The saturation field of the spin-1 XXZ two-leg ladder with single-ion anisotropy

Each cell n ∈ ℤ has spins aₙ and bₙ of length 1 (ħ = 1), and

H = H₀ − h Sᶻ_total, with H₀ = Σₙ [−(aˣₙaˣₙ₊₁ + aʸₙaʸₙ₊₁) − (bˣₙbˣₙ₊₁ + bʸₙbʸₙ₊₁) − 3 (aᶻₙaᶻₙ₊₁ + bᶻₙbᶻₙ₊₁) + aˣₙbˣₙ + aʸₙbʸₙ + 3 aᶻₙbᶻₙ + (aᶻₙ)² + (bᶻₙ)²].

Bracket h_sat, the least h at which the polarized state is a ground state.

Bounds, and their ratios to the one-magnon threshold h₁, are rounded outwards (lower ones down, upper ones up). Those ratios and the excesses come from the printed numbers.

The polarized state has ⟨H₀⟩ = −2 × 3 × 1 + 3 × 1 + 2 × 1 = −1 per cell. A magnon (one spin lowered by a step) of momentum k costs an eigenvalue of h + T, where the Hermitian matrix T has

T_aa = 2 − 2 cos k, T_bb = 2 − 2 cos k, T_ab = 1.

With u = cos k, det(h + T) = (h − 2u + 3)(h − 2u + 1). This is (h − 1)(h + 1) at k = 0 and (h + 3)(h + 5) at k = π. Over all k, the largest root in h occurs at k = 0. Below it a magnon lowers the energy, so h_sat ≥ h₁ = 1, where det(h + T) = 4(u − 2)(u − 1).

For each spin let ν = s − Sᶻ and β = S⁺/√(2s). Then, summing the quadratic form over sites, H = const + β†(h + T)β + V, with

V = Σₙ [−3 [ν(aₙ)ν(aₙ₊₁) + ν(bₙ)ν(bₙ₊₁)] + 3 ν(aₙ)ν(bₙ) + (h + 4) ν(aₙ)(ν(aₙ) − 1)/2 + (h + 4) ν(bₙ)(ν(bₙ) − 1)/2].

At h = 1, with |A|² = A†A, β†(h + T)β = Σₙ [(1/2) |a⁺ₙ − a⁺ₙ₊₁|² + (1/2) |b⁺ₙ − b⁺ₙ₊₁|² + (1/2) |a⁺ₙ + b⁺ₙ|²]. Magnons attract through ν(aₙ)ν(aₙ₊₁) and ν(bₙ)ν(bₙ₊₁), so h₁ might not suffice.

N magnons that change H₀ by E prove h_sat ≥ −E/N. A site named twice is lowered twice. Each row below limits the span from the first magnon to the last, in sites ordered a₁, b₁, a₂, …, which cramps the larger N.

N | greatest span | states | momentum | mean span | h_sat ≥ | above h₁?
2 | 48 | 98 | 0 | 4.6 | 1.07314 | yes
3 | 24 | 648 | 0 | 6.0 | 1.15798 | yes
4 | 12 | 860 | 0 | 6.3 | 1.23541 | yes
5 | 8 | 756 | 0 | 5.7 | 1.30267 | yes
6 | 6 | 432 | 0 | 6.0 | 1.45780 | yes

The six magnons favour a₁a₂a₂a₃a₃a₄ (44%), b₁b₂b₂b₃b₃b₄ (44%) and a₁a₁a₂a₃a₃a₄ (1.4%), with the rest spread over other configurations. A matrix-product state of bond dimension 16 has ⟨H₀⟩ ≤ −7.080150 and ⟨Sᶻ⟩ ≥ −0.000001 per cell, which gives h_sat ≥ (−1 + 7.080150)/(2 + 0.000001) ≥ 3.04007.

From above, H is the sum of the translates of

K = −(aˣ₁aˣ₂ + aʸ₁aʸ₂) − (bˣ₁bˣ₂ + bʸ₁bʸ₂) − 3 (aᶻ₁aᶻ₂ + bᶻ₁bᶻ₂) + (1/2) [aˣ₁bˣ₁ + aʸ₁bʸ₁ + aˣ₂bˣ₂ + aʸ₂bʸ₂ + (aᶻ₁)² + (aᶻ₂)² + (bᶻ₁)² + (bᶻ₂)²] + (3/2) (aᶻ₁bᶻ₁ + aᶻ₂bᶻ₂) − h[(1/2) (aᶻ₁ + aᶻ₂ + bᶻ₁ + bᶻ₂)],

whose polarized state lies below all its states with 1, 2, 3 and 4 magnons beyond h ≈ 1.000, 1.808, 2.116 and 3.0426 respectively (no larger number needs more than the highest of these), so h_sat ≤ 3.0426. Longer runs of sites, and added terms that cancel between translates, give these upper bounds:

best cluster tried of each length | equal shares | best terms added | excess over 3.04007 | time
a₁…b₂ | 3.0426 | 3.0426 | 0.083% | 0.09 s
a₁…a₃ | 3.051 | 3.04043 | 0.012% | 0.2 s
a₁…b₃ | 3.0443 | 3.04031 | 0.0079% | 1 s

So 3.04007 ≤ h_sat ≤ 3.04031, which is 3.0 to 3.1 times h₁. The lower bound comes from the matrix-product state, and the upper from the row a₁…b₃, by separate certificates that are not printed.

With coupling g on (aᶻₙ)² + (bᶻₙ)², and 2, 3 and 4 magnons kept within spans of only 32, 16 and 10 sites, which can understate or hide their binding:

g | h₁ | reached at | from 2 to 4 magnons | best upper bound on a₁…b₃
0.25 | 0.25 | k = 0 | 0.6773 (N = 4) | 3.0358
0.5 | 0.5 | k = 0 | 0.8390 (N = 4) | 3.0372
1.5 | 1.5 | k = 0 | 1.6442 (N = 4) | 3.0441
2 | 2 | k = 0 | 2.1078 (N = 3) | 3.0486
3 | 3 | k = 0 | 3.0813 (N = 3) | 3.5289